# Completing a square for each off-diagonal term: 4 electrons in 4 orbitals of adenine with its C4–H13 bond stretched to 1.40 Å

Adenine (C₅H₅N₅, SMILES Nc1ncnc2[nH]cnc12, with its heavy atoms numbered from the left), with its C4–H13 bond stretched from 1.08 to 1.40 Å. Bond lengths in Å: N3–C4, C4–N5 1.32; N5–C6 1.33. We keep 4 electrons in 4 localized RHF/6-31G orbitals, and freeze the other 66. Filled in the mean field: 1 = π(C4–N5–C6), 2 = σ(C4–H13). Empty: 3 = σ*(C4–H13), 4 = π*(N3–C4–N5). Only the repulsion integrals that round to at least 40 millihartree in size are kept, and the mean field of the others is included in h.

H = Σ h_pq E_pq + ½ Σ (pq|rs) (E_pq E_rs − δ_qr E_ps), where E_pq = a†_p↑ a_q↑ + a†_p↓ a_q↓. It is defined by these rounded integrals, in units of 10 millihartree, with h_pq = h_qp and (pq|rs) = (qp|rs) = (rs|pq). Any others are zero.
h11 = −155, h22 = −178, h33 = −121, h44 = −122, h14 = 6, h23 = −13
(11|11) = 48, (11|22) = 29, (11|33) = 29, (11|44) = 39, (22|22) = 61, (22|33) = 58, (22|44) = 39, (33|33) = 60, (33|44) = 39, (44|44) = 47
(14|14) = 9, (23|23) = 16
(11|14) = 7, (11|23) = 6, (22|14) = −7, (33|14) = −7, (44|23) = 11

Proved bounds are rounded outwards, the gaps between them come from the printed numbers, and a number after “at most” is rounded up. Means, estimates and other approximate numbers below are rounded one at a time, so a list of them can miss its exact total in the last digit, and one that shows as zero may just be small. The bounds and gains that are used to compare choices come from unrounded coefficients, so a proof with rounded ones can differ from them. Choices that are combined are tuned again together, so their gains do not simply add.

The aim is to bound the lowest energy E with two up and two down electrons from below, by using the Cauchy–Schwarz inequality to trade every term that moves electrons for terms that only count them.

## A trial state

H is small enough to diagonalize numerically, so we use the ground state and its energy to choose a short trial state, allowing up to nine configurations and 30 determinants in all. For an upper bound, mix these configurations, where |2200⟩ means a†_1↑ a†_1↓ a†_2↑ a†_2↓ acting on the vacuum, and so on:
φ1 = |2200⟩
φ2 = |2020⟩
φ3 = |0202⟩
φ4 = |0022⟩
The determinant |2200⟩ has the energy −2·155 − 2·178 + 48 + 61 + 4·29 = −441. By the Slater–Condon rules, the lower triangle of ⟨φi|H + 441|φj⟩ is
φ1: 0
φ2: 16, 113
φ3: 9, 0, 105
φ4: 0, 9, 16, 218
Take ψ = 100 φ1 − 14 φ2 − 9 φ3 + φ4. Then ⟨ψ|H + 441|ψ⟩ = −30669 and ⟨ψ|ψ⟩ = 10278, so E ≤ −441 − 30669/10278 ≤ −443.98.

## The terms to pay for

Write a1 = a_1↑ and b1 = a_1↓, x1 = a1†a1 and y1 = b1†b1 for their occupations, x1′ = 1 − x1, and so on. Let D be the part of H that is diagonal in these occupations. The ground state can be taken even or odd under reversing all spins. Then a term and its mirror image have the same mean, so we add their coefficients, and we average over each determinant and its mirror image. Measured from −441, D has the values
|2200⟩ 0, |↑20↓⟩ 44, |2↑0↓⟩ 45, |2↑↓0⟩ 54, |↑2↓0⟩ 57, |↑↓↓↑⟩ 73, |↑↓02⟩ 87, |↑↓↑↓⟩ 98, |↑↑↓↓⟩ 98, |20↑↓⟩ 102, |0202⟩ 105, |2020⟩ 113, |↑↓20⟩ 113, |02↑↓⟩ 120, |2002⟩ 120, |↑0↓2⟩ 144, |↑02↓⟩ 157, |0↑↓2⟩ 159, |0220⟩ 164, |0↑2↓⟩ 176, |0022⟩ 218

The amplitude of a single hop can depend on the other occupations. Wherever the hop can act, we can rewrite it by using x + x′ = 1 and the fixed numbers of electrons: the x add up to 2 and the y add up to 2. We choose the form whose pieces will be cheapest, which usually means factors that are rarely 1 in ψ:
a3†a2: −26 + 12 x1 + 12 y1 + 22 x4 + 22 y4 becomes 10 x1′ − 10 y1′ − 2 y2 − 2 y3 + 20 y4
a4†a1: 12 + 14 y1 − 14 x2 − 14 y2 − 14 x3 − 14 y3 becomes −28 y1′ − 2 y4′ + 12 y4

The rest of H is then Σ t (X + X†), with these terms.

| term | X | t | 2t ⟨X⟩ in ψ |
| --- | --- | --- | --- |
| 1 | a1†b4†b1a4 | 9 | 0.00 |
| 2 | a2†b3†b2a3 | 16 | 0.00 |
| 3 | a3†b3†b2a2 | 16 | −4.39 |
| 4 | a4†b4†b1a1 | 9 | −1.60 |
| 5 | x1′a3†a2 | 10 | 0.00 |
| 6 | y1′a3†a2 | −10 | 0.00 |
| 7 | y2a3†a2 | −2 | 0.00 |
| 8 | y3a3†a2 | −2 | 0.00 |
| 9 | y4a3†a2 | 20 | 0.00 |
| 10 | y1′a4†a1 | −28 | 0.00 |
| 11 | y4a4†a1 | 12 | 0.00 |
| 12 | y4′a4†a1 | −2 | 0.00 |

## Choosing how to factor each term

If X = ±A†B, and α and β are positive with αβ ≥ t², then
α A†A + β B†B + t (X + X†) = (αA ± tB)†(αA ± tB)/α + (β − t²/α) B†B ≥ 0.
So the term can be traded for −α A†A − β B†B, which is diagonal. In a state where these two have the means p and q, the best ratio is α/β = q/p, and the trade costs 2|t| √(pq). We want the factoring with the smallest pq, among those with at most two fermion operators in each factor. To estimate p and q, use ψ, adding 0.001 to the probability of every determinant, without normalizing again, so that none is free.

Term 2, a2†b3†b2a3:
(b3a2)†(b2a3): ⟨x2y3⟩ ≈ 0.009 and ⟨x3y2⟩ ≈ 0.009, which costs about 0.29
−(b2†a2)†(b3†a3): ⟨x2y2′⟩ ≈ 0.009 and ⟨x3y3′⟩ ≈ 0.009, which costs about 0.29
(a3†a2)†(b3†b2): ⟨x2x3′⟩ ≈ 0.9928 and ⟨y2y3′⟩ ≈ 0.9928, which costs about 31.77
(b2†b3)†(a2†a3): ⟨y2′y3⟩ ≈ 0.0312 and ⟨x2′x3⟩ ≈ 0.0312, which costs about 1.00
−(a3†b3)†(a2†b2): ⟨x3′y3⟩ ≈ 0.009 and ⟨x2′y2⟩ ≈ 0.009, which costs about 0.29
(a3†b2†)†(a2†b3†): ⟨x3′y2′⟩ ≈ 0.009 and ⟨x2′y3′⟩ ≈ 0.009, which costs about 0.29
Take (b3a2)†(b2a3).

Term 3, a3†b3†b2a2:
(b3a3)†(b2a2): ⟨x3y3⟩ ≈ 0.02817 and ⟨x2y2⟩ ≈ 0.98983, which costs about 5.34
−(b2†a3)†(b3†a2): ⟨x3y2′⟩ ≈ 0.02817 and ⟨x2y3′⟩ ≈ 0.98983, which costs about 5.34
(a2†a3)†(b3†b2): ⟨x2′x3⟩ ≈ 0.0312 and ⟨y2y3′⟩ ≈ 0.9928, which costs about 5.63
(b2†b3)†(a3†a2): ⟨y2′y3⟩ ≈ 0.0312 and ⟨x2x3′⟩ ≈ 0.9928, which costs about 5.63
−(a2†b3)†(a3†b2): ⟨x2′y3⟩ ≈ 0.02817 and ⟨x3′y2⟩ ≈ 0.98983, which costs about 5.34
(a2†b2†)†(a3†b3†): ⟨x2′y2′⟩ ≈ 0.02817 and ⟨x3′y3′⟩ ≈ 0.98983, which costs about 5.34
Take (b3a3)†(b2a2).

Term 4, a4†b4†b1a1:
(b4a4)†(b1a1): ⟨x4y4⟩ ≈ 0.017 and ⟨x1y1⟩ ≈ 1.001, which costs about 2.35
−(b1†a4)†(b4†a1): ⟨x4y1′⟩ ≈ 0.017 and ⟨x1y4′⟩ ≈ 1.001, which costs about 2.35
(a1†a4)†(b4†b1): ⟨x1′x4⟩ ≈ 0.020 and ⟨y1y4′⟩ ≈ 1.004, which costs about 2.55
(b1†b4)†(a4†a1): ⟨y1′y4⟩ ≈ 0.020 and ⟨x1x4′⟩ ≈ 1.004, which costs about 2.55
−(a1†b4)†(a4†b1): ⟨x1′y4⟩ ≈ 0.017 and ⟨x4′y1⟩ ≈ 1.001, which costs about 2.35
(a1†b1†)†(a4†b4†): ⟨x1′y1′⟩ ≈ 0.017 and ⟨x4′y4′⟩ ≈ 1.001, which costs about 2.35
Take (b4a4)†(b1a1).

Term 9, y4a3†a2:
(b4a3)†(b4a2): ⟨x3y4⟩ ≈ 0.0091 and ⟨x2y4⟩ ≈ 0.0169, which costs about 0.50
−(a2†b4)†(a3†b4): ⟨x2′y4⟩ ≈ 0.0091 and ⟨x3′y4⟩ ≈ 0.0169, which costs about 0.50
(y4)†(a3†a2): ⟨y4⟩ ≈ 0.02598 and ⟨x2x3′⟩ ≈ 0.99283, which costs about 6.42
(a2†a3)†(y4): ⟨x2′x3⟩ ≈ 0.031 and ⟨y4⟩ ≈ 0.026, which costs about 1.14
Take (b4a3)†(b4a2).

Term 10, y1′a4†a1:
(b1†a4)†(b1†a1): ⟨x4y1′⟩ ≈ 0.017 and ⟨x1y1′⟩ ≈ 0.009, which costs about 0.69
−(a1†b1†)†(a4†b1†): ⟨x1′y1′⟩ ≈ 0.017 and ⟨x4′y1′⟩ ≈ 0.009, which costs about 0.69
(y1′)†(a4†a1): ⟨y1′⟩ ≈ 0.02598 and ⟨x1x4′⟩ ≈ 1.00402, which costs about 9.04
(a1†a4)†(y1′): ⟨x1′x4⟩ ≈ 0.020 and ⟨y1′⟩ ≈ 0.026, which costs about 1.28
Take (b1†a4)†(b1†a1).

## Balancing the squares

Factor the other terms by the same rule. The bound will be the lowest value of what is left of D, so no determinant may be lowered too far. Each proof is tuned with a small margin for rounding and a slight preference for small α and β, which can lower its bound a little. With the ratios that suit ψ, |↑↓02⟩ would be left at about −48.2. Shifting the ratios numerically, to make the lowest value as high as possible, gives these.

| term | t | X | α A†A | β B†B | slack in ψ |
| --- | --- | --- | --- | --- | --- |
| 1 | 9 | (b4a1)†(b1a4) | 9 x1y4 | 9 x4y1 | 0.00 |
| 2 | 16 | (b3a2)†(b2a3) | 16 x2y3 | 16 x3y2 | 0.00 |
| 3 | 16 | (b3a3)†(b2a2) | 76.3 x3y3 | 3.36 x2y2 | 0.37 |
| 4 | 9 | (b4a4)†(b1a1) | 31 x4y4 | 2.62 x1y1 | 1.25 |
| 5 | 10 | −(a1†a2†)†(a1†a3†) | 20.5 x1′x2′ | 4.88 x1′x3′ | 0.04 |
| 6 | −10 | (b1†a3)†(b1†a2) | 9.01 x3y1′ | 11.1 x2y1′ | 0.09 |
| 7 | −2 | (b2a3)†(b2a2) | 16 x3y2 | 0.25 x2y2 | 0.25 |
| 8 | −2 | (b3a3)†(b3a2) | 1.19 x3y3 | 3.38 x2y3 | 0.02 |
| 9 | 20 | (b4a3)†(b4a2) | 41 x3y4 | 9.76 x2y4 | 0.08 |
| 10 | −28 | (b1†a4)†(b1†a1) | 34.6 x4y1′ | 22.66 x1y1′ | 0.28 |
| 11 | 12 | (b4a4)†(b4a1) | 10.15 x4y4 | 14.2 x1y4 | 0.08 |
| 12 | −2 | (b4†a4)†(b4†a1) | 12 x4y4′ | 0.34 x1y4′ | 0.34 |

What is left of D is
|2200⟩ −6.57, |↑20↓⟩ −5.91, |2↑0↓⟩ 15.23, |2↑↓0⟩ 25.35, |↑2↓0⟩ 10.65, |↑↓↓↑⟩ 12.82, |↑↓02⟩ −6.2, |↑↓↑↓⟩ 11.435, |↑↑↓↓⟩ 18.2, |20↑↓⟩ 56.61, |0202⟩ −0.1, |2020⟩ 32.55, |↑↓20⟩ −6.185, |02↑↓⟩ 23.975, |2002⟩ 44.03, |↑0↓2⟩ 27.37, |↑02↓⟩ 10.825, |0↑↓2⟩ 9.435, |0220⟩ 11.41, |0↑2↓⟩ −0.67, |0022⟩ −5.75
Its lowest value gives E ≥ −441 − 6.57 = −447.57. That is at most 3.59 below the upper bound. The slacks in the table account for 2.80, and determinants that are left above the lowest for 0.80. Rounding accounts for the remaining −0.01.

## Looking for better squares

No ratios can do much better with these squares, because they can't rule out a mixture of determinants with about these probabilities, each including its mirror image, in which the terms lower the energy by as much as the squares allow:
|2200⟩ 0.861, |↑20↓⟩ 0.041, |↑↓02⟩ 0.059, |↑↓20⟩ 0.027, |0022⟩ 0.012
These are rounded, and any under 0.000001 are left out, so they may not add up to exactly 1.

A new square can help only if it rules that mixture out.
- Another factoring can help only if its pq is smaller for the mixture.
- Putting 1 = a†a + aa† between A† and B, for any spin orbital, gives factors with one more fermion operator, which lower fewer determinants.
- A square of two products lets its term lower the energy, whatever its sign in ψ. If the term doesn't really lower the energy, add a third product that cancels the other two on ψ. Its cross terms change other terms' coefficients.

For each term, we scan all the other factorings, and all the ways to insert 1 just once in its present factoring, to find which cost least for the mixture. We also scan the terms' factors for a third product that cancels well. The candidates are the most promising few of each kind, judged by their costs and by the terms' signs in ψ.

With the best unrounded ratios, the squares so far give about −447.48. Here are the candidates that the scan picks, with costs from the unrounded probabilities, and each with the rise from that when all the ratios are balanced again (computed, not proved).
1. Factor some of term 3 as (a2†b2†)†(a3†b3†). Its cost for the mixture goes from 6.02 to 3.41. Rise: 0.41.
2. Insert x1 + x1′ in term 3, for (b3a3a1)†(b2a2a1) + (a1†b3a3)†(a1†b2a2). Its cost for the mixture goes from 6.02 to 4.25. Rise: 1.26.
3. Factor some of term 4 as (a1†b1†)†(a4†b4†). Its cost for the mixture goes from 4.45 to 1.85. Rise: 0.40.
4. Insert x2 + x2′ in term 4, for −(b4a4a2)†(b1a2a1) + (a2†b4a4)†(a2†b1a1). Its cost for the mixture goes from 4.45 to 2.87. Rise: 0.75.
5. Square b3a3 − b3a2 + 0.14 b2a2 for term 8. That term's full cost for the mixture is 0.09, and it contributes 0.00 in ψ. Rise: 0.12.
6. Insert x1 + x1′ in term 10, for −(a1†b1†a4)†(x1b1†). Its cost for the mixture goes from 2.88 to 1.54. Rise: 0.41.
We add them in turn, largest rise first, and keep up to four that each gain more than 0.03 plus 6% of the gap to the upper bound, both alone and on top of those already kept. If together they close less than 15% of that gap, we keep none.
Take candidates 2 and 4, for a bound of about −445.71.

We scan again, and try six candidates, but none adds enough to keep. The best would raise the bound by about 0.18 (computed, not proved).

## The improved proof

| term | t | X | α A†A | β B†B | slack in ψ |
| --- | --- | --- | --- | --- | --- |
| 1 | 9 | (b4a1)†(b1a4) | 9 x1y4 | 9 x4y1 | 0.00 |
| 2 | 16 | (b3a2)†(b2a3) | 16 x2y3 | 16 x3y2 | 0.00 |
| 3 | 16 | (b3a3a1)†(b2a2a1) | 109 x1x3y3 | 2.35 x1x2y2 | 0.01 |
| 3 | 16 | (a1†b3a3)†(a1†b2a2) | 27.5 x1′x3y3 | 9.31 x1′x2y2 | 0.05 |
| 4 | 9 | −(b4a4a2)†(b1a2a1) | 44.5 x2x4y4 | 1.83 x1x2y1 | 0.56 |
| 4 | 9 | (a2†b4a4)†(a2†b1a1) | 12.6 x2′x4y4 | 6.43 x1x2′y1 | 0.10 |
| 5 | 10 | −(a1†a2†)†(a1†a3†) | 32.8 x1′x2′ | 3.05 x1′x3′ | 0.03 |
| 6 | −10 | (b1†a3)†(b1†a2) | 17 x3y1′ | 5.89 x2y1′ | 0.05 |
| 7 | −2 | (b2a3)†(b2a2) | 16 x3y2 | 0.25 x2y2 | 0.25 |
| 8 | −2 | (b3a3)†(b3a2) | 1.23 x3y3 | 3.26 x2y3 | 0.02 |
| 9 | 20 | (b4a3)†(b4a2) | 63.3 x3y4 | 6.32 x2y4 | 0.06 |
| 10 | −28 | (b1†a4)†(b1†a1) | 29.7 x4y1′ | 26.4 x1y1′ | 0.24 |
| 11 | 12 | (b4a4)†(b4a1) | 10.36 x4y4 | 13.9 x1y4 | 0.08 |
| 12 | −2 | (b4†a4)†(b4†a1) | 11 x4y4′ | 0.37 x1y4′ | 0.37 |

What is left of D is
|2200⟩ −4.8, |↑20↓⟩ −4.36, |2↑0↓⟩ 16.075, |2↑↓0⟩ 23.87, |↑2↓0⟩ 8.96, |↑↓↓↑⟩ 4.455, |↑↓02⟩ −0.595, |↑↓↑↓⟩ −3.955, |↑↑↓↓⟩ 15.215, |20↑↓⟩ 42.285, |0202⟩ −4.38, |2020⟩ −4.03, |↑↓20⟩ −3.995, |02↑↓⟩ 13.735, |2002⟩ 58.71, |↑0↓2⟩ 28.99, |↑02↓⟩ −3.68, |0↑↓2⟩ 0.58, |0220⟩ 51.56, |0↑2↓⟩ 30.135, |0022⟩ 23.51
Its lowest value gives E ≥ −441 − 4.8 = −445.8. That is at most 1.82 below the upper bound. The slacks in the table account for 1.82, and determinants that are left above the lowest for 0.02. Rounding accounts for the remaining −0.02.

## Result

So −445.80 ≤ E ≤ −443.98 is proved for this Hamiltonian. The window is 1.82 wide (about 18 millihartree), against the 2.98 by which the upper bound lies below the lowest determinant. Diagonalizing in floating point gives E ≈ −444.01, which isn't part of the proof.